Which orbitals give the best lower bound from a few operators: 3 electrons in 4 orbitals of H₂N···H···BeH with H1 1.05 Å from N and 1.98 Å from Be

The reacting complex H₂N···H···BeH, with H1 1.05 Å from N and 1.98 Å from Be, in a straight line. We keep 3 electrons in 4 atom-centred combinations of ROHF/6-31G orbitals of the doublet, and freeze the other 12. They are 1 = s(H1), 2 = sp(N→H1), 3 = sp(Be), 4 = p(Be).

Let a_p and b_p remove an up and a down electron from orbital p, and E_pq = a_p†a_q + b_p†b_q. Then H = Σ h_pq E_pq + ½ Σ (pq|rs) (E_pq E_rs − δ_qr E_ps) is defined by these rounded integrals, with h_pq = h_qp and (pq|rs) = (qp|rs) = (rs|pq). Any others are set to zero. That can drop small repulsion integrals, apart from their mean field, which we add to h. With that and the rounding, this H is only a model of the active space. Energies are in millihartree.
h11 = −1213, h22 = −1381, h33 = −823, h44 = −616, h12 = −471, h13 = −183, h23 = 30
(11|11) = 898, (11|22) = 531, (11|33) = 340, (11|44) = 241, (22|22) = 902, (22|33) = 228, (22|44) = 177, (33|33) = 440, (33|44) = 351, (44|44) = 365
(12|12) = 15, (13|13) = 7, (34|34) = 52
(11|12) = 23, (11|13) = −13, (22|12) = −9, (22|13) = −12, (22|23) = 13, (33|23) = 3, (44|13) = −5, (44|23) = 2
(12|13) = −2, (12|23) = −2, (14|34) = −2

E₀ is the lowest energy of this finite-basis H for 3 electrons with total spin 1/2. ⟨H⟩ is linear in the moments γ_pq = ⟨E_pq⟩ and Γ(pq|rs) = ⟨E_pq E_rs⟩ − δ_qr γ_ps, the spin-free one- and two-electron reduced density matrices (RDMs). As H is real, we can take the state to be real, with γ_pq = γ_qp and Γ(pq|rs) = Γ(rs|pq) = Γ(qp|sr). Minimizing ⟨H⟩ over all values of the moments that meet a chosen set of necessary conditions is a semidefinite program, and gives a lower bound (the variational 2-RDM method, or bootstrap).

Our operators are the excitations E_pq, the triplet excitations M_pq = √6 b_p†a_q, the singlet pairs S_pq = b_q a_p + b_p a_q, the triplet pairs T_pq = √6 a_q a_p, the hole pairs S† and T†, and c_p = √2 a_p and c†. The square roots only clear fractions. Averaging a state over all directions of its spin leaves γ and Γ unchanged, so we always do so, for trial states too. Then γ and Γ determine the averages of our operators' products. Normal ordering gives
⟨M_pq†M_rs⟩ = 3δ_pr γ_qs − Γ(qp|rs) − 2Γ(qs|rp)
⟨S_pq†S_rs⟩ = Γ(pr|qs) + Γ(ps|qr)
⟨T_pq†T_rs⟩ = Γ(pr|qs) − Γ(ps|qr)

The N-representability conditions that we impose are:
- Sum rules, two for the number of electrons and one for the total spin: Σ γ_pp = 3, Σ_r Γ(pq|rr) = 2γ_pq and Σ Γ(pq|qp) = 0.
- Box bounds: 0 ≤ γ_pp ≤ 2, 0 ≤ Γ(pp|qq) ≤ 4, and any other γ is within ±1 and Γ within ±2.
- ⟨A†A⟩ ≥ 0 for each single operator A above.
- The square O†O has ⟨O†O⟩ ≥ 0 for every real combination O of the operators in a chosen basis, so that their moment matrix ⟨A†B⟩ is positive semidefinite. It has a block for each type of operator, and the constant 1 counts as type E. Complete blocks give the P (S, T), Q (S†, T†) and G (E, M) conditions.

This H is small enough to diagonalize, so we do that first. To make a trial state, we take the main kets of the exact lowest state, and optimize and round their amplitudes. This trial state, which we don't normalize, gives an upper bound. In its kets, pq creates the singlet pair a_p†b_q† + a_q†b_p†, pp creates a_p†b_p†, and a lone p creates a_p†.
ψ = 100|22 3⟩ + 87|12 3⟩ + 57|11 3⟩ + 33|22 1⟩ − 30|11 2⟩ − 22|33 2⟩ − 14|33 1⟩ − 11|13 2⟩
Its energy is U ≈ −3165.001, and its correlation energy, counted from the determinant of its most occupied natural orbitals, is 16.5. The orbitals hold 0.81, 1.23, 0.96 and 0.00 electrons. By the gap we mean U minus the lower bound, and by a gain or loss a rise or fall of the lower bound. We also solve with complete blocks beforehand, and use that bound and E₀ to judge our progress and decide when to stop.

We start with these operators in the basis:
Complete blocks: S†, T†
The bound is then −3767.

A complete block is the same condition in any orbitals, but a few operators are not, and nor are the box bounds. We add up to 20 operators in these orbitals, and then start again in localized orbitals that span the same space. To set that budget, we made a first run in each set of orbitals, not shown here. Each could go past 14 operators while its gap was still large, but had to stop once it had 26 or more. They added 21 and 20 respectively. We took the smallest number, but at least 14. At each step we look for single operators or small groups that would rule out the current minimizer, and shortlist them, mainly by cheap estimates that use ψ. We try each candidate by solving again, and keep the one that raises the bound most per operator. Those that we show or work through are picked afterwards: the winner, and a sample that favours large gains and violations. Choices are made before rounding, and ties or very near ties are broken arbitrarily. Gains, losses and computed bounds follow from the rounded gaps, so a very small gain or loss shows as zero. Moments, matrix entries, weights and other diagnostics are each rounded from unrounded values, so they can disagree in the last digits, or show as zero when small. Numbers are computed in floating point unless they are called proved. Proved bounds are rounded outwards, and the windows between them come from the printed numbers, as do percentages. By the minimizer we mean the optimal moments, taken near their analytic centre if they aren't unique.

The dual solution is a certificate: it writes ⟨H⟩ as the bound plus nonnegative terms, such as weighted squares. A term's slack is its value in ψ, so the slacks add up to the gap and show where the bound, or ψ, falls short. In a tight certificate, an operator's square can therefore have a large weight only if the operator nearly annihilates ψ. A certificate's split into squares isn't unique, so squares that we quote in different places can come from different splits. In tables, O combines the new operators, and perhaps some already in the basis, so that its square has a negative average at the minimizer.

Step 1. The gap is 602. We try 22 candidates, and show 10.
The off-diagonal moments that lower the minimizer's energy most, relative to ψ, are γ13 = 1 (0.29 in ψ; coefficient −366 in ⟨H⟩, counting every term with this moment), γ12 = 1 (0.91 in ψ; coefficient −942 in ⟨H⟩) and Γ(34|34) = −0.54 (0.00 in ψ; coefficient 52 in ⟨H⟩).
add | O | ⟨O†O⟩ | in ψ | gain
E21, E22 | E21 − 0.9 E22 | −2.0 | 0.10 | 136
E21, E22, E31 | E21 − 0.7 E22 − 0.4 E31 | −2.1 | 0.16 | 162
M31, M32 | M31 − M32 | −5.2 | 0.53 | 122
M31, M32, M33 | M31 − M32 − 0.5 M33 | −7.8 | 0.24 | 140
S11, S12 | S11 − 0.9 S12 | −1.4 | 0.13 | 74
S12, S22 | S22 − 0.9 S12 | −3.2 | 0.11 | 136
T12, T13 | T12 + T13 | −5.0 | 0.33 | 162
c1, c2 | c1 − 0.8 c2 | −0.40 | 0.13 | 90
c1, c2, c3 | c1 − 0.8 c3 − 0.7 c2 | −1.9 | 0.25 | 429
c1, c3 | c1 − 0.9 c3 | −0.59 | 1.1 | 77
We keep c1, c2 and c3. The operator c2 − 1.3 c1 takes an electron from the antibonding combination of sp(N→H1) and s(H1), φ2 − 1.3φ1 (where φ_p is orbital p), which holds only 0.08 electrons. So its square averages to only 0.22 in ψ, against 1.2 for c2 alone. The new certificate has c2 in the square of c1 − 0.78 c2 − 0.39 c3, with weight 375, and its cross terms with c2 supply −586 of the coefficient −942 of γ12 in ⟨H⟩.

If a square averages to −v at the minimizer, forcing it up to zero should raise the bound by about kv²/2, where k is its stiffness. A new operator often gains more than that, since it allows other squares too. One extra solve gives the stiffness of every square: 1/k = gᵀ(∇²Φ)⁻¹g, where g is the gradient of that average with respect to the independent moments, and Φ = −μ Σ log det is the interior-point solver's barrier, summed over the blocks and scalar inequalities, at the central path's point with μ = gap/200. These estimates can be a poor guide, so we leave them out at steps where box bounds account for much of the gap.

Step 2. The gap is 173.0. We try 22 candidates, and show 9.
Slack in each block or other part of the certificate, leaving out any that rounds to zero: box bounds 31, single operators 33, S† 81, T† 16, c 12.
Terms with most slack, taking at most one from each block: the square of S33† + 0.92 S22† + 0.63 S44† + 0.37 S11† + … with weight 16 has 41; 28Γ(22|22) has 18.
(a) The minimizer has Γ(13|23) = 0.48 (0.01 in ψ; coefficient 0 in ⟨H⟩), Γ(11|22) = 0.64, Γ(12|21) = 0.31 and Γ(33|33) = 0. For O = S33 − 0.6 S12,
⟨O†O⟩ = 2Γ(33|33) + 0.36[Γ(11|22) + Γ(12|21)] − 2.4Γ(13|23) = 0.00 + 0.34 − 1.15 = −0.81, against 0.45 in ψ.
Adding S12 and S33 would give the enlarged matrix the lowest eigenvalue −0.60, whose eigenvector's square has stiffness 34, which suggests a gain of 6.1. They gain 5.0.
(b) The minimizer has Γ(34|34) = −0.74 (0.00 in ψ; coefficient 52 in ⟨H⟩) and Γ(44|44) = 0. For O = S33 + S44,
⟨O†O⟩ = 2Γ(33|33) + 2Γ(44|44) + 4Γ(34|34) = 0.00 + 0.00 − 2.96 = −2.96, against 0.08 in ψ.
Adding S33 and S44 would give eigenvalue −1.5 and stiffness 140, so we expect 158. They gain 29.3.
(c) The minimizer has Γ(22|22) = 0 (0.67 in ψ) and Γ(12|22) = 0.78 (0.59 in ψ; coefficient −18 in ⟨H⟩). For O = S22 − 0.7 S12,
⟨O†O⟩ = 2Γ(22|22) + 0.49[Γ(11|22) + Γ(12|21)] − 2.8Γ(12|22) = 0.00 + 0.47 − 2.18 = −1.71, against 0.23 in ψ.
Adding S12 and S22 would give eigenvalue −1.2 and stiffness 94, so we expect 68. They gain 40.5.
Gains from other candidates: E21 and E22 → 26.3; E34 and E43 → 5.6; M14, M41 and M42 → 10.1; M41 and M42 → 5.7; T14, T24 and T34 → 9.8; T24 and T34 → 7.1.
We keep S12 and S22. The operator S22 − 1.3 S12 takes an electron from the antibonding combination of sp(N→H1) and s(H1), φ2 − 1.3φ1, which holds only 0.08 electrons. So its square averages to only 0.13 in ψ, against 1.3 for S22 alone. The new certificate has S22 in the square of S22 − 0.75 S12, with weight 41.

Step 3. The gap is 132.5. We try 23 candidates, and show 10.
(a) The minimizer has Γ(14|24) = −1.04 (0.00 in ψ; coefficient 0 in ⟨H⟩), γ22 = 1.12, γ44 = 0.26, Γ(11|44) = 0.51, Γ(14|41) = −0.26, Γ(22|44) = 0 and Γ(24|42) = 0. For O = M14 − 0.6 M42,
⟨O†O⟩ = [3γ44 − 2Γ(11|44) − Γ(14|41)] + 0.36[3γ22 − 2Γ(22|44) − Γ(24|42)] + 3.6Γ(14|24) = 0.02 + 1.21 − 3.74 = −2.51, against 1.3 in ψ.
Adding M14 and M42 would give eigenvalue −1.9 and stiffness 2.9, so we expect 5.2. They gain 3.6.
(b) The minimizer has Γ(12|31) = −0.39 (0.28 in ψ; coefficient −4 in ⟨H⟩), Γ(11|23) = −0.74 (−0.15 in ψ; coefficient 0 in ⟨H⟩), Γ(12|32) = 0.28 (−0.01 in ψ; coefficient −4 in ⟨H⟩), Γ(11|22) = 0.74, Γ(11|33) = 0.45, Γ(12|21) = 0.69, Γ(12|22) = 0.54, Γ(13|31) = 0.09 and Γ(22|22) = 0.41. For O = S13 + 0.9 S12 − 0.9 S22,
⟨O†O⟩ = [Γ(11|33) + Γ(13|31)] + 0.81[Γ(11|22) + Γ(12|21)] + 1.62Γ(22|22) + 1.8[Γ(11|23) + Γ(12|31)] − 3.6Γ(12|32) − 3.24Γ(12|22) = 0.54 + 1.16 + 0.66 − 2.03 − 1.01 − 1.75 = −2.43, against 0.82 in ψ.
Adding S13 would give eigenvalue −0.92 and stiffness 130, so we expect 55. It gains 13.9.
(c) The minimizer has Γ(11|11) = 0 (0.25 in ψ) and Γ(11|12) = 0.43 (0.35 in ψ; coefficient 46 in ⟨H⟩). For O = S11 − 0.5 S12,
⟨O†O⟩ = 2Γ(11|11) + 0.25[Γ(11|22) + Γ(12|21)] − 2Γ(11|12) = 0.00 + 0.36 − 0.86 = −0.50, against 0.078 in ψ.
Adding S11 would give eigenvalue −0.41 and stiffness 220, so we expect 18. It gains 22.7.
Gains from other candidates: E13, E32 and E44 → 10.1; E23, E31 and E44 → 11.7; E34 and E43 → 18.0; S33 → 3.7; S44 → 3.8; T14, T24 and T34 → 12.9; T14 and T34 → 11.0.
We keep S11, which takes a singlet pair from s(H1).

Step 4. The gap is 109.8. We try 22 candidates, and show 9.
Slack by part: box bounds 1, single operators 2, S 18, S† 60, T† 14, c 15.
Terms with most slack: the square of S33† + 0.61 S44† − 0.19 S13† + 0.16 S22† + … with weight 20 has 39; the square of c1 − 0.74 c2 − 0.49 c3 with weight 295 has 15; the square of S11 − 0.94 S22 + 0.36 S12 with weight 48 has 11.
(a) The minimizer has Γ(13|44) = −0.96 (0.00 in ψ; coefficient −10 in ⟨H⟩), Γ(14|43) = 0.66 (0.00 in ψ; coefficient −4 in ⟨H⟩), Γ(11|44) = 0.49, Γ(14|41) = −0.25, Γ(33|44) = 0 and Γ(34|43) = 0. For O = T34 + 0.8 T14,
⟨O†O⟩ = [Γ(33|44) − Γ(34|43)] + 0.64[Γ(11|44) − Γ(14|41)] + 1.6[Γ(13|44) − Γ(14|43)] = 0.00 + 0.47 − 2.59 = −2.12, against 0 in ψ.
Adding T14 and T34 would give eigenvalue −1.3 and stiffness 15, so we expect 13. They gain 11.9.
(b) The minimizer has Γ(11|13) = 0.80 (0.12 in ψ; coefficient −26 in ⟨H⟩), Γ(11|11) = 0.13, Γ(11|33) = 0.34 and Γ(13|31) = 0.03. For O = S11 − S13,
⟨O†O⟩ = 2Γ(11|11) + [Γ(11|33) + Γ(13|31)] − 4Γ(11|13) = 0.26 + 0.37 − 3.20 = −2.57, against 0.47 in ψ.
Adding S13 would give eigenvalue −1.8 and stiffness 45, so we expect 73. It gains 28.1.
(c) The minimizer has Γ(14|14) = 0.84 (0.00 in ψ; coefficient 0 in ⟨H⟩) and Γ(44|44) = 0. For O = S44 − 0.9 S11,
⟨O†O⟩ = 2Γ(44|44) + 1.62Γ(11|11) − 3.6Γ(14|14) = 0.00 + 0.21 − 3.02 = −2.81, against 0.40 in ψ.
Adding S44 would give eigenvalue −2.7 and stiffness 3.5, so we expect 13. It gains 4.6.
Gains from other candidates: E11 and E13 → 6.1; E23, E31 and E44 → 9.8; E34 and E43 → 20.4; M14, M41 and M42 → 4.6; M34, M41 and M43 → 25.8; M34 and M43 → 20.4.
We keep S13, which takes a singlet pair from s(H1) and sp(Be).

Steps 5 to 13, showing only what we keep:
step | gap | add | O | ⟨O†O⟩ | in ψ | gain
5 | 81.7 | E34, E43 | E34 + 0.7 E43 | −0.47 | 0.47 | 17.9
6 | 63.8 | T12, T23 | T12 + 0.4 T23 | −0.41 | 0.013 | 19.7
7 | 44.1 | T13 | T12 + 0.8 T13 | −0.58 | 0.14 | 15.9
8 | 28.24 | E41 | E34 − E41 + 0.8 E43 | −2.5 | 1.0 | 5.06
9 | 23.18 | S33 | S33 − 0.7 S12 + 0.7 S22 | −1.0 | 0.02 | 1.43
10 | 21.75 | S44 | S44 + 0.9 S33 | −1.0 | 0.07 | 9.48
11 | 12.27 | S23 | S12 − 0.9 S22 − 0.8 S23 | −0.45 | 0.10 | 4.40
12 | 7.87 | E14 | E14 − E34 | −1.1 | 0 | 2.20
13 | 5.67 | M11, M12, M13 | M11 − 0.9 M12 − 0.4 M13 | −0.086 | 0.013 | 2.95

With 20 operators added, the bound is −3167.719 and the gap is 2.718.

The sum-of-squares certificate for the conditions that we chose, rounded to rational numbers and verified in exact arithmetic, proves E₀ ≥ −3167.720. These are some of its main squares:
weight | operator | slack
211 | S11 − 0.48 S12 − 0.26 S13 − 0.11 S23 + … | 0.18
134 | S12 − 0.9 S22 − 0.2 S23 − 0.13 S13 + … | 0.17
46 | M11 − 0.89 M12 − 0.36 M13 | 0.35
The operator S11 − 0.8 S12 takes an electron from the antibonding combination of s(H1) and sp(N→H1), φ1 − 0.8φ2, which holds only 0.08 electrons. So its square averages to only 0.086 in ψ, against 0.50 for S11 alone.
The operator S12 − 0.8 S22 takes an electron from the antibonding combination of s(H1) and sp(N→H1), φ1 − 0.8φ2, which holds only 0.08 electrons. So its square averages to only 0.067 in ψ, against 1.1 for S12 alone.
The operator M11 − 0.8 M12 takes an electron from the antibonding combination of s(H1) and sp(N→H1), φ1 − 0.8φ2, which holds only 0.08 electrons. So its square averages to only 0.21 in ψ, against 1.7 for M11 alone.

With the trial state, we have proved −3167.720 ≤ E₀ ≤ −3165.001, a window of 2.719, or 16% of ψ's correlation energy. Our earlier diagonalization gave E₀ ≈ −3165.057, so the lower bound is off by 2.663 and the upper by 0.056.

Now take localized orbitals. In terms of the first set of orbitals χ, they are:
1 = σ(H1–N) ≈ 0.63χ1 + 0.76χ2 + 0.15χ3
2 = sp(Be) ≈ 0.11χ1 − 0.28χ2 + 0.95χ3
3 = p(Be) ≈ χ4
4 = σ*(H1–N) ≈ 0.77χ1 − 0.58χ2 − 0.26χ3
The integrals are rounded afresh, so E₀ may change a little:
h11 = −1782, h22 = −899, h33 = −618, h44 = −737, h12 = 44, h14 = −46, h24 = −137
(11|11) = 720, (11|22) = 312, (11|33) = 206, (11|44) = 669, (22|22) = 408, (22|33) = 334, (22|44) = 334, (33|33) = 365, (33|44) = 229, (44|44) = 680
(12|12) = 33, (14|14) = 167, (23|23) = 46, (24|24) = 38, (34|34) = 5
(11|12) = −75, (11|24) = 91, (22|12) = 30, (22|14) = 33, (22|24) = −29, (33|12) = 28, (33|14) = 24, (33|24) = −43, (44|12) = −49, (44|14) = 44, (44|24) = 79
(12|14) = 46, (12|24) = −26, (13|23) = 6, (13|34) = −2, (14|24) = −24, (23|34) = −14

As before, we first diagonalize H, solve with complete blocks, and make a trial state:
ψ = 200|11 2⟩ − 16|44 2⟩ + 6|22 4⟩ − 6|24 1⟩ − 3|44 1⟩ − 2|14 2⟩
Its energy is U ≈ −3168.444, and its correlation energy, counted from its first ket, is 16.4. The orbitals hold 1.98, 1.00, 0.00 and 0.02 electrons.

With the same starting basis, the bound is −3634.

Steps 1 to 4, showing only what we keep:
step | gap | add | O | ⟨O†O⟩ | in ψ | gain
1 | 466 | S24, S44 | S24 + S44 | −7.3 | 0.05 | 301
2 | 164.8 | S33 | S24 − S33 | −2.5 | 0.01 | 24.3
3 | 140.5 | S22 | S44 + 0.9 S22 | −3.1 | 0.03 | 47.8
4 | 92.7 | S23, S34 | S23 − S34 | −3.1 | 0 | 35.9

Step 5. The gap is 56.8. We try 22 candidates, and show 9.
Terms with most slack: the square of S11† − 0.36 S12† + 0.26 S14† + 0.25 S44† + … with weight 150 has 16; the square of T13† + 0.23 T23† + 0.07 T34† with weight 61 has 15; the square of S44 + 0.51 S24 + 0.08 S22 + … with weight 109 has 3.9.
Off the diagonal, the energy is lowered most by Γ(12|44) = 0.45 (0.00 in ψ; coefficient −98 in ⟨H⟩), Γ(11|24) = −0.22 (0.00 in ψ; coefficient 182 in ⟨H⟩), Γ(14|14) = −0.39 (−0.16 in ψ; coefficient 167 in ⟨H⟩) and Γ(12|33) = −0.40 (0.00 in ψ; coefficient 56 in ⟨H⟩).
add | lowest eigenvector of the enlarged matrix | eigenvalue −v | eigenvector's square in ψ | k | kv²/2 | gain
E12, E44 | 0.7 E44 − 0.7 E12 | −0.38 | 0.016 | 200 | 14 | 10.8
E14, E41 | E14 + 0.2 E41 | −0.043 | 0.027 | 2000 | 1.8 | 2.6
E21, E33 | 0.9 E33 + 0.3 E21 | −0.12 | 0.11 | 210 | 1.5 | 2.1
M14, M24 | 0.7 M24 + 0.7 M14 | −0.55 | 0.028 | 78 | 12 | 14.6
M14, M24, M44 | 0.7 M14 + 0.6 M24 − 0.4 M44 | −0.65 | 0.029 | 50 | 11 | 16.2
S11 | S44 + 0.2 S24 + 0.2 S11 + 0.08 S22 + … | −0.16 | 0.054 | 710 | 9.1 | 12.9
S14 | 0.7 S14 + 0.6 S44 − 0.4 S24 − 0.2 S33 + … | −0.31 | 0.005 | 90 | 4.3 | 16.0
T13, T23 | 0.7 T13 + 0.7 T23 | −0.58 | 0 | 51 | 8.6 | 7.9
T14, T24 | 0.7 T14 − 0.7 T24 | −0.68 | 0.006 | 36 | 8.3 | 7.4
We keep S14, which takes a singlet pair from σ(H1–N) and σ*(H1–N). Since S14 takes an electron from the nearly empty σ*(H1–N), it nearly annihilates ψ, and its square averages to only 0.0003 there. The new certificate has S14 in the square of S14 − 0.12 S24 + 0.05 S44 − 0.05 S22 + …, with weight 281, and its cross terms with S14 supply −68 of the coefficient −98 of Γ(12|44) in ⟨H⟩.

Step 6. The gap is 40.8. We try 22 candidates, and show 6.
Slack by part: single operators 0.6, S 3.6, S† 16.6, T† 20.0.
Off the diagonal, the energy is lowered most by Γ(11|24) = −0.18 (0.00 in ψ; coefficient 182 in ⟨H⟩), Γ(12|44) = 0.29 (0.00 in ψ; coefficient −98 in ⟨H⟩) and Γ(14|14) = −0.33 (−0.16 in ψ; coefficient 167 in ⟨H⟩).
add | eigenvector | −v | in ψ | k | kv²/2 | gain
M12, M44 | 0.7 M12 − 0.7 M44 | −0.20 | 0.015 | 510 | 10 | 6.3
M13, M23 | 0.7 M13 − 0.7 M23 | −0.39 | 0 | 76 | 5.8 | 5.2
S11 | S44 + 0.2 S24 + 0.2 S11 − 0.2 S14 + … | −0.11 | 0.031 | 1600 | 10 | 10.7
S11, S12 | 0.8 S44 − 0.3 S12 + 0.3 S24 − 0.2 S14 + … | −0.23 | 0.10 | 120 | 3.2 | 13.6
T13, T23 | 0.7 T13 + 0.7 T23 | −0.35 | 0 | 120 | 7.4 | 5.3
T14, T24 | 0.7 T14 − 0.7 T24 | −0.54 | 0.006 | 140 | 20 | 11.2
We keep S11, which takes a singlet pair from σ(H1–N). To see why S44 and S11 go together, note that S44|44 2⟩ = S11|11 2⟩. These kets have amplitudes −16 and 200 in ψ, so they cancel in S44 + 0.08 S11. Its square averages to 0.00089 in ψ, against 0.026 for S44 alone. The new certificate has S11 in the square of S44 + 0.51 S24 + 0.13 S11 − 0.13 S14 + …, with weight 106, and its cross terms with S11 supply 56 of the coefficient 167 of Γ(14|14) in ⟨H⟩.

Step 7. The gap is 30.1. We try 22 candidates, and show 10.
Slack by part: single operators 0.5, S 1.4, S† 9.8, T† 18.4.
Terms with most slack: the square of T12† + 0.86 T14† − 0.23 T24† with weight 67 has 9; the square of S13† + 0.22 S23† − 0.04 S34† with weight 75 has 5.
Off the diagonal, the energy is lowered most by Γ(12|44) = 0.25 (0.00 in ψ; coefficient −98 in ⟨H⟩), Γ(14|14) = −0.24 (−0.16 in ψ; coefficient 167 in ⟨H⟩), Γ(12|33) = −0.23 (0.00 in ψ; coefficient 56 in ⟨H⟩) and Γ(12|24) = 0.27 (0.04 in ψ; coefficient −52 in ⟨H⟩).
add | eigenvector | −v | in ψ | k | kv²/2 | gain
E12, E33 | 0.7 E33 + 0.7 E12 | −0.21 | 0.005 | 590 | 13 | 9.4
E12, E33, E44 | 0.7 E12 + 0.5 E33 − 0.5 E44 | −0.31 | 0.009 | 320 | 15 | 10.8
E12, E44 | 0.7 E12 − 0.7 E44 | −0.20 | 0.015 | 650 | 13 | 10.3
E13, E23 | 0.7 E23 − 0.7 E13 | −0.078 | 0 | 220 | 0.7 | 0.6
M12, M44 | 0.7 M44 − 0.7 M12 | −0.22 | 0.014 | 560 | 14 | 9.9
M13, M23 | 0.7 M13 − 0.7 M23 | −0.35 | 0 | 98 | 6.0 | 5.4
M13, M23, M43 | 0.7 M13 − 0.6 M23 + 0.4 M43 | −0.43 | 0 | 80 | 7.4 | 8.2
S12 | 0.7 S44 + 0.4 S22 + 0.4 S24 − 0.3 S12 + … | −0.13 | 0.086 | 190 | 1.6 | 2.9
S13 | 0.7 S13 + 0.6 S23 − 0.4 S34 | −0.16 | 0 | 270 | 3.5 | 4.6
T14, T24 | 0.7 T14 − 0.7 T24 | −0.47 | 0.006 | 130 | 14 | 11.6
We keep T14 and T24. Since T24 takes an electron from the nearly empty σ*(H1–N), it nearly annihilates ψ, and its square averages to only 0.022 there. The new certificate has T24 in the square of T24 − 0.61 T14, with weight 29, and its cross terms with T24 supply −36 of the coefficient −98 of Γ(12|44) in ⟨H⟩.

Step 8. The gap is 18.46. We try 22 candidates, and show 9.
Slack by part: single operators 1.3, S 2.2, S† 7.0, T 0.8, T† 7.2.
Terms with most slack: the square of T12† + 0.35 T14† − 0.15 T24† with weight 107 has 7.2; the square of S11† − 0.99 S12† − 0.78 S14† + 0.17 S44† + … with weight 93 has 3.3.
add | eigenvector | −v | in ψ | k | kv²/2 | gain
E14, E33 | 0.7 E33 − 0.7 E14 | −0.19 | 0.007 | 530 | 10 | 6.73
E21, E24 | E24 − 0.3 E21 | −0.068 | 0.063 | 1000 | 2.3 | 4.33
M12, M33 | 0.8 M12 − 0.7 M33 | −0.19 | 0.014 | 43 | 0.78 | 0.50
M13, M23 | 0.8 M13 − 0.6 M23 | −0.048 | 0 | 130 | 0.15 | 0.11
M13, M43 | 0.7 M13 + 0.7 M43 | −0.28 | 0 | 37 | 1.5 | 1.77
S12 | 0.7 S44 + 0.4 S22 − 0.4 S33 − 0.3 S12 + … | −0.092 | 0.064 | 290 | 1.2 | 3.15
S13 | 0.7 S13 + 0.6 S23 − 0.5 S34 | −0.13 | 0 | 150 | 1.3 | 1.05
T12 | 0.9 T24 − 0.3 T14 − 0.2 T12 | −0.11 | 0.11 | 410 | 2.5 | 3.81
T13, T34 | 0.7 T13 + 0.7 T34 | −0.31 | 0 | 32 | 1.5 | 1.98
We keep T12, which takes a triplet pair from σ(H1–N) and sp(Be). The new certificate has T12 in the square of T24 − 0.24 T14 − 0.1 T12, with weight 59, and its cross terms with T12 supply −12 of the coefficient −52 of Γ(12|24) in ⟨H⟩.

Steps 9 to 13, showing only what we keep:
step | gap | add | O | ⟨O†O⟩ | in ψ | gain
9 | 14.65 | S12 | S44 − 0.2 S12 + 0.1 S11 | −0.055 | 0.030 | 2.65
10 | 12.00 | E14, E33 | E33 − 0.9 E14 | −0.25 | 0.011 | 6.92
11 | 5.08 | S13 | S13 + S23 | −0.20 | 0 | 1.24
12 | 3.84 | E41 | E14 − 0.7 E33 + 0.1 E41 | −0.016 | 0.0020 | 0.80
13 | 3.04 | M14, M21, M22, M41 | M14 − 0.1 M41 + 0.06 M22 − 0.03 M21 | −0.015 | 0.0061 | 1.69

With 20 operators added, the bound is −3169.797 and the gap is 1.353.

The sum-of-squares certificate for the conditions that we chose, rounded to rational numbers and verified in exact arithmetic, proves E₀ ≥ −3169.798. These are some of its main squares:
weight | operator | slack
190 | M14 − 0.08 M41 + 0.04 M22 − 0.03 M21 | 0.28
108 | S11† − 0.34 S12† + 0.09 S22† + 0.09 S44† + … | 0.09
80 | S44 + 0.66 S24 + 0.11 S22 − 0.1 S12 + … | 0.34

With the trial state, we have proved −3169.798 ≤ E₀ ≤ −3168.444, a window of 1.354, or 8.3% of ψ's correlation energy. Our earlier diagonalization gave E₀ ≈ −3168.545, so the lower bound is off by 1.253 and the upper by 0.101.

Each set of orbitals has its own trial state, and complete blocks would leave them gaps of 0.284 and 0.355. So to compare them, we give how far each gap is above that:
operators added, at most | atom-centred orbitals | localized orbitals
0 | 602 | 466
4 | 172.7 | 92.3
8 | 81.4 | 29.7
12 | 27.96 | 11.64
16 | 7.59 | 2.68
20 | 2.434 | 0.998